4-state clock chain, with J₁, J₂ and J₃

An infinite chain has angles φ that are multiples of 90°. The energy is the sum over i of w = J₁·cos(φᵢ − φᵢ₋₁) + J₂·cos(φᵢ − φᵢ₋₂) + J₃·cos(φᵢ − φᵢ₋₃). Bound the least energy per site, E₀, over all sequences, for (J₁, J₂, J₃) = (−9, 8, −7), (−3, 2, 1) and (1, 2, 1).

Only the turns φᵢ − φᵢ₋₁ matter. Write each as a digit, in units of 90°. A sequence is a walk v → v′ on 16 states, the last two symbols, and w(x) is the cost of appending x. For any function u, u(v′) − u(v) telescopes, so E₀ ≥ min [w + u(v′) − u(v)] over all steps. Any cycle's mean cost is an upper bound, and the best u reaches the minimum mean cycle.

For (−9, 8, −7), no step is cheaper than appending 0 to 22, so E₀ ≥ −9 − 8 − 7 = −24. Let fₖ(v) = min [w + fₖ₋₁(v′)], with f₀ = 0, be the least cost of k steps from v.

v | w(0) | w(1) | w(2) | w(3) | f₁ | f₂ | f₃ | f₄
00 | −8 | 0 | 8 | 0 | −8 | −16 | −24 | −32
01 | −9 | −1 | 9 | 1 | −9 | −16 | −25 | −32
02 | −10 | 0 | 10 | 0 | −10 | −16 | −26 | −32
03 | −9 | 1 | 9 | −1 | −9 | −16 | −25 | −32
10 | −1 | 7 | 1 | −7 | −7 | −16 | −23 | −32
11 | −2 | −8 | 2 | 8 | −8 | −16 | −24 | −32
12 | −17 | −7 | 17 | 7 | −17 | −23 | −33 | −39
13 | −16 | 8 | 16 | −8 | −16 | −23 | −32 | −39
20 | 6 | 0 | −6 | 0 | −6 | −16 | −22 | −32
21 | −9 | −15 | 9 | 15 | −15 | −23 | −31 | −39
22 | −24 | 0 | 24 | 0 | −24 | −30 | −40 | −46
23 | −9 | 15 | 9 | −15 | −15 | −23 | −31 | −39
30 | −1 | −7 | 1 | 7 | −7 | −16 | −23 | −32
31 | −16 | −8 | 16 | 8 | −16 | −23 | −32 | −39
32 | −17 | 7 | 17 | −7 | −17 | −23 | −33 | −39
33 | −2 | 8 | 2 | −8 | −8 | −16 | −24 | −32

Cutting the walk into free pieces of k steps gives E₀ ≥ min fₖ/k = −24, −15, −40/3, −23/2. Karp's algorithm finds the cycle (0), which gives E₀ ≤ −8, leaving gaps of 50%, 22%, 17%, 11%. Gaps are relative to the full range of the energy per site, from the minimum to the maximum mean cycle, 32. Take u = min [fₖ + 8k] over k = 0 to 4. Then no excess Δ = w + u(v′) − u(v) + 8 is negative:

v | u | Δ(0) | Δ(1) | Δ(2) | Δ(3)
00 | 0 | 0 | 7 | 14 | 7
01 | −1 | 0 | 8 | 9 | 2
02 | −2 | 0 | 3 | 4 | 3
03 | −1 | 0 | 2 | 9 | 8
10 | 0 | 7 | 14 | 7 | 0
11 | 0 | 6 | 0 | 1 | 8
12 | −9 | 0 | 3 | 18 | 17
13 | −8 | 0 | 16 | 23 | 8
20 | 0 | 14 | 7 | 0 | 7
21 | −7 | 6 | 0 | 15 | 22
22 | −16 | 0 | 17 | 32 | 17
23 | −7 | 6 | 22 | 15 | 0
30 | 0 | 7 | 0 | 7 | 14
31 | −8 | 0 | 8 | 23 | 16
32 | −9 | 0 | 17 | 18 | 3
33 | 0 | 6 | 8 | 1 | 0

Δ vanishes along 00 → 00, which repeats (0), so E₀ = J₁ + J₂ + J₃ = −8. The only other such cycles, (1), (3), (02) and (0103), share no state with it or each other, so there is no residual entropy. Now vary J₃ alone. As E₀ is concave, certificates at the crossings and limits (not shown) prove the whole table.

a ground state | E₀ | range
(0) | J₃ − 1 | J₃ ≤ −7
(1) | −8 | −7 ≤ J₃ ≤ 7/3
(002) | (−17 − 3J₃)/3 | J₃ ≥ 7/3

For (−3, 2, 1), no step is cheaper than appending 0 to 02, so E₀ ≥ −3 − 2 − 1 = −6.

v | w(0) | w(1) | w(2) | w(3) | f₁ | f₂ | f₃ | f₄
00 | 0 | 0 | 0 | 0 | 0 | −6 | −8 | −10
01 | −3 | −3 | 3 | 3 | −3 | −7 | −9 | −12
02 | −6 | 0 | 6 | 0 | −6 | −8 | −10 | −14
03 | −3 | 3 | 3 | −3 | −3 | −7 | −9 | −12
10 | −1 | −1 | 1 | 1 | −1 | −5 | −8 | −10
11 | −4 | −2 | 4 | 2 | −4 | −6 | −9 | −12
12 | −5 | 1 | 5 | −1 | −5 | −7 | −9 | −13
13 | −2 | 2 | 2 | −2 | −2 | −6 | −8 | −11
20 | −2 | 0 | 2 | 0 | −2 | −4 | −8 | −10
21 | −3 | −1 | 3 | 1 | −3 | −5 | −8 | −11
22 | −4 | 0 | 4 | 0 | −4 | −6 | −8 | −12
23 | −3 | 1 | 3 | −1 | −3 | −5 | −8 | −11
30 | −1 | 1 | 1 | −1 | −1 | −5 | −8 | −10
31 | −2 | −2 | 2 | 2 | −2 | −6 | −8 | −11
32 | −5 | −1 | 5 | 1 | −5 | −7 | −9 | −13
33 | −4 | 2 | 4 | −2 | −4 | −6 | −9 | −12

So E₀ ≥ min fₖ/k = −6, −4, −10/3, −7/2. Karp's algorithm finds the cycle (002), which gives E₀ ≤ −8/3, leaving gaps of 50%, 20%, 10%, 13%. Gaps are relative to the full range, 20/3. Take u = min [fₖ + (8/3)k] over k = 0 to 4. Then no excess Δ = w + u(v′) − u(v) + 8/3 is negative:

v | u | Δ(0) | Δ(1) | Δ(2) | Δ(3)
00 | −2/3 | 8/3 | 5/3 | 0 | 5/3
01 | −5/3 | 4/3 | 0 | 5 | 20/3
02 | −10/3 | 0 | 17/3 | 32/3 | 17/3
03 | −5/3 | 4/3 | 20/3 | 5 | 0
10 | 0 | 1 | 0 | 1/3 | 2
11 | −4/3 | 0 | 2/3 | 17/3 | 16/3
12 | −7/3 | 0 | 17/3 | 26/3 | 11/3
13 | −2/3 | 4/3 | 14/3 | 3 | 0
20 | 0 | 0 | 1 | 4/3 | 1
21 | −1/3 | 0 | 2/3 | 11/3 | 10/3
22 | −4/3 | 0 | 11/3 | 20/3 | 11/3
23 | −1/3 | 0 | 10/3 | 11/3 | 2/3
30 | 0 | 1 | 2 | 1/3 | 0
31 | −2/3 | 4/3 | 0 | 3 | 14/3
32 | −7/3 | 0 | 11/3 | 26/3 | 17/3
33 | −4/3 | 0 | 16/3 | 17/3 | 2/3

Δ vanishes along 02 → 20 → 00 → 02, which repeats (002), so E₀ = (J₁ − J₂ − 3J₃)/3 = −8/3. The only other such cycles, (011) and (033), share no state with it or each other, so there is no residual entropy. Now vary J₂ alone.

a ground state | E₀ | range
(0) | J₂ − 2 | J₂ ≤ 0
(002) | (−6 − J₂)/3 | 0 ≤ J₂ ≤ 3
(1) | −J₂ | J₂ ≥ 3

For (1, 2, 1), no step is cheaper than appending 2 to 00, so E₀ ≥ −1 − 2 − 1 = −4.

v | w(0) | w(1) | w(2) | w(3) | f₁ | f₂ | f₃ | f₄
00 | 4 | 0 | −4 | 0 | −4 | −6 | −8 | −10
01 | 1 | −3 | −1 | 3 | −3 | −5 | −7 | −9
02 | −2 | 0 | 2 | 0 | −2 | −4 | −6 | −8
03 | 1 | 3 | −1 | −3 | −3 | −5 | −7 | −9
10 | 3 | −1 | −3 | 1 | −3 | −5 | −7 | −9
11 | 0 | −2 | 0 | 2 | −2 | −4 | −6 | −8
12 | −1 | 1 | 1 | −1 | −1 | −3 | −5 | −7
13 | 2 | 2 | −2 | −2 | −2 | −4 | −6 | −8
20 | 2 | 0 | −2 | 0 | −2 | −4 | −6 | −8
21 | 1 | −1 | −1 | 1 | −1 | −3 | −5 | −7
22 | 0 | 0 | 0 | 0 | 0 | −2 | −4 | −6
23 | 1 | 1 | −1 | −1 | −1 | −3 | −5 | −7
30 | 3 | 1 | −3 | −1 | −3 | −5 | −7 | −9
31 | 2 | −2 | −2 | 2 | −2 | −4 | −6 | −8
32 | −1 | −1 | 1 | 1 | −1 | −3 | −5 | −7
33 | 0 | 2 | 0 | −2 | −2 | −4 | −6 | −8

So E₀ ≥ min fₖ/k = −4, −3, −8/3, −5/2. Karp's algorithm finds the cycle (1), which gives E₀ ≤ −2, leaving gaps of 33%, 17%, 11%, 8.3%. Gaps are relative to the full range, 6. Take u = min [fₖ + 2k] over k = 0 to 4. Then no excess Δ = w + u(v′) − u(v) + 2 is negative:

v | u | Δ(0) | Δ(1) | Δ(2) | Δ(3)
00 | −2 | 6 | 3 | 0 | 3
01 | −1 | 3 | 0 | 2 | 6
02 | 0 | 0 | 2 | 4 | 2
03 | −1 | 3 | 6 | 2 | 0
10 | −1 | 4 | 1 | 0 | 3
11 | 0 | 1 | 0 | 2 | 4
12 | 0 | 1 | 3 | 3 | 1
13 | 0 | 3 | 4 | 0 | 0
20 | 0 | 2 | 1 | 0 | 1
21 | 0 | 2 | 1 | 1 | 3
22 | 0 | 2 | 2 | 2 | 2
23 | 0 | 2 | 3 | 1 | 1
30 | −1 | 4 | 3 | 0 | 1
31 | 0 | 3 | 0 | 0 | 4
32 | 0 | 1 | 1 | 3 | 3
33 | 0 | 1 | 4 | 2 | 0

Δ vanishes along 11 → 11, which repeats (1), so E₀ = −J₂ = −2. The only other such cycles, (3) and (02), share no state with it or each other, so there is no residual entropy. Now vary J₃ alone.

a ground state | E₀ | range
(022) | J₃ − 1 | J₃ ≤ −1
(1) | −2 | −1 ≤ J₃ ≤ 5/3
(002) | (−1 − 3J₃)/3 | J₃ ≥ 5/3